Zero-point energy of ⁸⁸Sr¹²⁷I from local energies

The ²Σ⁺ state of ⁸⁸Sr¹²⁷I, not rotating and with electron spin ignored, is modelled in cm⁻¹ on the whole line by

H = −0.3246 d²/dx² + V, V = 20720y² − 1400y³ + 1500y⁴, y = 1 − e⁻ˣ < 1.

Here x = 1(r − 3.036) for a bond length r in Å, and the reduced mass 51.932 u gives the kinetic coefficient K = 0.3246. V was fitted to CCSD(T)/def2-TZVPP energies from 2.74 to 3.38 Å (rms error 0.4 cm⁻¹ about its unrounded minimum) and made to keep a single well outside that range; the rounded numbers define H.

Enclose the lowest eigenvalue E₀, and test the spectroscopic formulas for ⁸⁸Sr¹²⁷I against it. All claims are about this model, not about experiment.

Bounds, including any figure marked "at least", are rounded outwards (lower ones down, upper ones up). Slacks and percentages come from the printed numbers.

Expanding, V = 20720(x² − 1.068x³ + 0.7571x⁴ + …). Perturbation theory then gives levels Y₀₀ + ωₑ(v + ½) − ωₑxₑ(v + ½)², with ωₑ = 2√(0.3246·20720) = 164.0208767, ωₑxₑ = 0.3250287 and Dunham's constant Y₀₀ = 0.0112295.

A Morse curve D(y − η)² has levels (2v + 1)√(KD)(1 − η) − K(v + ½)². With D = 20396.4 and η = 3.6×10⁻⁵, V minus that curve is about −2.643×10⁻⁵ + 1.469y + 323.6y² − 1400y³ + 1500y⁴, which is at least −0.0017 (lowest at y = −0.002). So

E₀ ≥ √(0.3246·20396.4)·0.999964 − 0.3246/4 − 0.0017 ≥ 81.281.

For A = d/dx + W(y), H = K A†A + U with U = V − KW² + K(1 − y)dW/dy, so E₀ ≥ min U. A linear W repeats the Morse comparison. A term wy² in W would cancel the −1400y³ at w ≈ −8.53, and keeps U bounded below for |w| < √(1500/0.3246) = 68.0. Take

W = −0.53376 + 252.7y − 8.53y²,
U ≈ 81.9339 + 0.0007479y − 5.494y² − 0.6293y³ + 1476y⁴.

U has minima 81.9288 at y = −0.043 and 81.9288 at y = 0.043, so E₀ ≥ 81.928. That removes 98% of the Morse bound's slack. It is still 0.012 under the best upper bound below, 81.94037382. In an uncertified grid solution the discarded K⟨A†A⟩ accounts for under 10⁻⁵ cm⁻¹, and the rest is the mean of U above the bound.

From above, take φ = exp(−252.25x − 252.8e⁻ˣ). Integrating by parts, 505.6⟨yⁿ⁺¹⟩ = (1.1 − n)⟨yⁿ⟩ + n⟨yⁿ⁻¹⟩, so ⟨y⟩ = 0.002176, ⟨y²⟩ = 0.0019782784, ⟨y³⟩ = 5.085×10⁻⁶ and ⟨y⁴⟩ = 1.1719×10⁻⁵. The kinetic energy is 0.3246·252.25/2, and

E₀ ≤ ⟨H⟩ ≈ 40.940175 + 40.989929 − 0.007119 + 0.017579, at most 81.94057.

The local energy Hφ/φ ≈ 81.9607 + 8.206y − 24.48y² − 1400y³ + 1500y⁴ has variance σ² = 0.094765. Also V ≥ 20400(y − 0.0001)² − 0.1, which puts E₁ above 243.2. Temple's inequality, E₀ ≥ ⟨H⟩ − σ²/(E₁ − ⟨H⟩), then lowers ⟨H⟩ by 0.094765/(243.2 − 81.94057) ≈ 0.000588, to E₀ ≥ 81.93997.

Now multiply φ by a polynomial F(y). Any positive ψ gives Barta's bound E₀ ≥ min Hψ/ψ, which is the factorization with W = −ψ′/ψ; a linear program chooses F for it. Temple's bound uses the F of lowest energy (Ritz's). Each slack is the distance below 81.94037382, relative to the anharmonic shift |E₀ − ωₑ/2| = 0.0701.

degree ≤ | Barta | slack | Temple | slack | Ritz (upper) | time
0 | −44.459 | 180000% | 81.93997 | 0.58% | 81.94057 | 300 ms
2 | 42.230 | 56600% | 81.93997 | 0.58% | 81.94057 | 400 ms
4 | 81.832 | 155% | 81.94037381 | 1.4×10⁻⁵% | 81.94037382 | 500 ms
6 | 81.940285 | 0.13% | 81.94037381 | 1.4×10⁻⁵% | 81.94037382 | 1.4 s
8 | 81.9403724 | 0.0020% | 81.94037381 | 1.4×10⁻⁵% | 81.94037382 | 1.4 s

Barta's certificate for degree ≤ 6 is F = 1 − 0.0161079y + 0.032231y² + 2.87567y³ − 0.142y⁴ + 0.01y⁵ + 5.96y⁶. Its local energy dips to 81.9402866 at y = −0.083, 81.9402858 at y = −0.004, 81.9402859 at y = 0.071 and 81.9485678 at y = 0.786, while φ has an rms width of 0.044 in y. Sturm's theorem shows that neither F nor (H − 81.940285)(Fφ)/φ has a root with y ≤ 1.

Barta's bound passes Temple's for φ alone at degree 6. For ⁸⁸Sr¹²⁷I the best enclosure is 81.94037381 ≤ E₀ ≤ 81.94037382 cm⁻¹. Hence ωₑ/2 = 82.0104 is too high by at least 0.070, ωₑ/2 − ωₑxₑ/4 = 81.9292 is too low by at least 0.011 and ωₑ/2 − ωₑxₑ/4 + Y₀₀ = 81.9404107 is too high by at least 3.6×10⁻⁵.

Gaps and ratios use the printed bounds unless stated. Intermediate decimals and uncertified values are each rounded from full precision. The final lower bound is the table's at degree 4, and the worked certificates are lower rungs.